Bounds on the lowest ²Σ⁺ and ⁴Σ⁺ levels of He₂H₂³⁺ (line with spacings R, 3R/2 and R, R = 1.5 bohr)

Three electrons move in the continuum around fixed nuclei: He(1), He(2), H(1) and H(2) lie on a line in that order, with spacings R, 3R/2 and R, where R = 1.5. In atomic units Ĥ = h₁ + h₂ + h₃ + 1/r₁₂ + 1/r₁₃ + 1/r₂₃, with h = −∇²/2 − 2/r_He(1) − 2/r_He(2) − 1/r_H(1) − 1/r_H(2). Energies omit the nuclear repulsion, 1/1.5 + 4/1.5 + 2/2.25 + 2·2/3.75 + 2/5.25 ≈ 5.670. The point group is C∞v, of whose rotations about the z axis only multiples of 45° are used to sort the states. In each of the sectors ²Σ⁺ (totally symmetric) and ⁴Σ⁺, the levels are E₀ ≤ E₁ ≤ …, with each multiplet counted once. Enclose E₀.

Bounds are rounded outwards (lower ones and ρ down, upper ones up). Percentage gaps come from the printed numbers.

The simplest bound unites the centres. With the hydrogen-like g_A = −∇²/2 − 6/r_A, h = (1/3)g_He(1) + (1/3)g_He(2) + (1/6)g_H(1) + (1/6)g_H(2), so dropping the repulsion and filling each g's shells gives at least −40.5 for doublets (1s² 2s) and −27 for quartets (1s 2s 2p). The states of h below −1.06 are counted by the eigenvalues above 1 of its Birman–Schwinger kernel. Expanding that in 1540 Sturmians, with a bound on the rest, shows that eigenvalue number 19 is at most 0.966, so there are only 18: 8×σ + 4×π + δ. Gaussian orbitals |i⟩ approximate those, and 4×σ + 2×π more allow for correlation. Bounds on their residuals prove h ≥ Σ eᵢ|i⟩⟨i| − 1.06(1 − P), where P projects on all 26. These are the main ones used below, with their radius about the centre of charge, their mean inverse distance from each kind of centre (which shows where they sit) and their e:

orbital | √⟨r²⟩ | ⟨1/r_He(1)⟩ | ⟨1/r_He(2)⟩ | ⟨1/r_H(1)⟩ | ⟨1/r_H(2)⟩ | e
1σ | 1.41 | 1.18 | 1.59 | 0.37 | 0.24 | −4.235
2σ | 1.80 | 1.59 | 1.21 | 0.36 | 0.23 | −3.396
3σ | 2.22 | 0.31 | 0.50 | 1.18 | 0.70 | −2.480
1π | 1.99 | 0.60 | 0.70 | 0.36 | 0.24 | −2.106
4σ | 2.7 | 0.36 | 0.55 | 0.55 | 0.75 | −1.843
5σ | 2.7 | 0.53 | 0.50 | 0.42 | 0.38 | −1.661
6σ | 3.4 | 0.60 | 0.49 | 0.26 | 0.23 | −1.448
1δ | 2.9 | 0.37 | 0.42 | 0.31 | 0.23 | −1.311

Without repulsion a configuration has its bare energy, the sum of its e. Bazley's projection restores part of the repulsion: by Cauchy–Schwarz, 1/r₁₂ is at least the operator that is (Q r₁₂ Q)⁻¹ on a set Q of orbital pairs and 0 elsewhere. One use of it is to split Ĥ into pairs, as half the sum of hᵢ + hⱼ + 2/rᵢⱼ. Each term is then above −6.446 (³Σ⁺) as a triplet and −6.779 (¹Σ⁺) as a singlet. That gives (3/4)(−6.446 − 6.779) ≥ −9.919 for doublets, which have on average 3/2 pairs of each kind, and (3/2)(−6.446) ≥ −9.669 for quartets, whose three pairs are all triplets. With the three projected repulsions kept together, a state with an electron outside P is only known to lie above the other two electrons' bound plus that electron's −1.06. That is a ceiling on the bounds, at −7.556 − 1.06 = −8.616 for doublets and −7.022 − 1.06 = −8.082 for quartets. With all pairs in Q, the sectors with the lowest bounds are:

sector | lowest configuration | bare | configurations | E₀ ≥
²Σ⁺ | (1σ)² 2σ | −4.235 − 4.235 − 3.396 = −11.866 | 1052 | −9.548
²Π | (1σ)² 1π | −4.235 − 4.235 − 2.106 = −10.576 | 1236 | −8.633
²Δ | (1σ)² 1δ | −4.235 − 4.235 − 1.311 = −9.781 | 649 | ceiling
⁴Σ⁺ | 1σ 2σ 3σ | −4.235 − 3.396 − 2.480 = −10.111 | 415 | −8.835
⁴Π | 1σ 2σ 1π | −4.235 − 3.396 − 2.106 = −9.737 | 564 | −8.126
⁴Δ | 1σ 2σ 1δ | −4.235 − 3.396 − 1.311 = −8.942 | 282 | ceiling
⁴Σ⁻ | 1σ (1π)² | −4.235 − 2.106 − 2.106 = −8.447 | 279 | ceiling

The next bare energies in ²Σ⁺ are 1σ (2σ)² at −11.027, (1σ)² 3σ at −10.950 and (1σ)² 4σ at −10.313. The next bare energies in ⁴Σ⁺ are 1σ 2σ 4σ at −9.474, 1σ 2σ 5σ at −9.292 and 1σ 2σ 6σ at −9.079. With Q limited to pairs of the lowest orbitals (29 s in all), the ceiling and the first two levels' bounds are:

orbitals | ²Σ⁺ ceiling | E₀ ≥ | E₁ ≥ | ⁴Σ⁺ ceiling | E₀ ≥ | E₁ ≥
2 | −8.691 | −10.112 | −9.683 | −8.127 | −9.548 | −8.911
3 | −8.686 | −9.689 | −9.470 | −8.122 | −8.906 | −8.896
5 | −8.680 | −9.683 | −9.464 | −8.122 | −8.906 | −8.896
7 | −8.665 | −9.662 | −9.394 | −8.115 | −8.881 | −8.504
12 | −8.661 | −9.642 | −9.386 | −8.107 | −8.871 | −8.316
18 | −8.653 | −9.627 | −9.374 | −8.102 | −8.861 | −8.214
22 | −8.646 | −9.604 | −9.361 | −8.099 | −8.856 | −8.206
26 | −8.616 | −9.548 | −9.320 | −8.082 | −8.835 | −8.179

For a normalized ψ of K symmetrized correlated Gaussians, λ = ⟨Ĥ⟩ is an upper bound and r = (Ĥ − λ)ψ is the residual. If λ < ρ ≤ E₁, then (Ĥ − E₀)(Ĥ − ρ) ≥ 0, which gives Temple's E₀ ≥ λ − ‖r‖²/(ρ − λ). Even with half its kinetic energy, h is certified to stay above −7.1. So with T the electrons' kinetic energy and any s > 0, Ĥ + c ≥ (T + s)/2 for c = 21.3 + s/2. Dividing the product by Ĥ + c discounts the residual's short wavelengths, and gives the weighted bound E₀ ≥ λ − μ(ρ + c)/(ρ − λ) for a certified μ ≥ 2⟨r|(T + s)⁻¹|r⟩. Both norms are rounded up far enough to cover the rounding of λ.

²Σ⁺ has ρ = −9.32, s = 5 and c = 23.8:

K | λ | ‖r‖² | μ | Temple's bound | weighted bound | seconds
4 | −9.154 | 12.0 | 0.319 | no bound | no bound | 0.2
8 | −9.295 | 9.12 | 0.167 | no bound | no bound | 0.5
16 | −9.375 | 7.49 | 0.117 | −145.6 | −40.178 | 1.2
32 | −9.428 | 5.33 | 0.0529 | −58.8 | −16.521 | 3.3
64 | −9.451 | 3.44 | 0.0196 | −35.8 | −11.618 | 10
128 | −9.459 | 1.96 | 0.00569 | −23.6 | −10.052 | 39
256 | −9.461 | 1.02 | 0.00144 | −16.70 | −9.609 | 150

In the last row ρ − λ = 0.141, so the weighted bound subtracts 0.00144·14.48/0.141 ≤ 0.148.

⁴Σ⁺ has ρ = −8.179, s = 5 and c = 23.8:

K | λ | ‖r‖² | μ | Temple's bound | weighted bound | seconds
4 | −8.627 | 10.5 | 0.254 | −32.1 | −17.484 | 0.2
8 | −8.735 | 6.82 | 0.106 | −21.1 | −11.714 | 0.5
16 | −8.777 | 4.87 | 0.0520 | −16.93 | −10.136 | 1.2
32 | −8.804 | 3.51 | 0.0196 | −14.42 | −9.294 | 2.9
64 | −8.813 | 1.96 | 0.00545 | −11.91 | −8.948 | 10
128 | −8.8152 | 1.04 | 0.00152 | −10.45 | −8.8526 | 40
256 | −8.81586 | 0.562 | 0.000306 | −9.699 | −8.82337 | 160

In the last row ρ − λ = 0.63686, so the weighted bound subtracts 0.000306·15.621/0.63686 ≤ 0.00751.

Here are the lower bounds together. In brackets is each one's gap to the best upper bound, relative to the ionization energy (the ion's ground energy, from a separate trial function, less this level's upper bound: −7.512 + 9.461 = 1.949 for ²Σ⁺) and the mean electron repulsion (1.231 for ⁴Σ⁺).

method | ²Σ⁺ | ⁴Σ⁺
united centres | −40.5 (1593%) | −27 (1477%)
bare | −11.866 (123%) | −10.111 (105%)
pairs | −9.919 (23%) | −9.669 (69%)
Bazley, 26 orbitals | −9.548 (4.5%) | −8.835 (1.6%)
Temple | −16.70 (371%) | −9.699 (72%)
weighted | −9.609 (7.6%) | −8.82337 (0.61%)
E₀ ∈ | [−9.548, −9.461] | [−8.82337, −8.81586]

⁴Σ⁺ − ²Σ⁺ is in [0.63763, 0.73214], and the first row whose bound on ⁴Σ⁺ proves that order is "Bazley, 26 orbitals". Adding at least 5.669 for the centres puts ²Σ⁺ above −3.879, at least 0.968 above separated ground-state He + He⁺ + H⁺ + H⁺ (at most −(2 − 5/16)² − 2 ≤ −4.847, by a screened 1s² trial function). Adding at least 5.669 for the centres puts ⁴Σ⁺ above −3.155, at least 1.345 above separated ground-state He⁺ + He⁺ + H + H⁺ (−2 − 2 − 1/2 = −4.5). The lowest doublet is ²Σ⁺, as the same methods give ²Π ≥ −8.633 and at least −8.616 in every other sector. The lowest quartet is ⁴Σ⁺, as the same methods give ⁴Π ≥ −8.126 and at least −8.082 in every other sector. The last trial functions have these means, which are not bounds (Σ runs over the electrons or their pairs, and equivalent centres are averaged):

state | kinetic energy | r₁₂ | Σ1/rᵢⱼ | Σ1/r_He(1) | Σ1/r_He(2) | Σ1/r_H(1) | Σ1/r_H(2)
²Σ⁺ | 4.827 | 2.09 | 1.965 | 3.355 | 3.615 | 1.424 | 0.891
⁴Σ⁺ | 5.405 | 3.06 | 1.231 | 2.990 | 3.145 | 1.839 | 1.343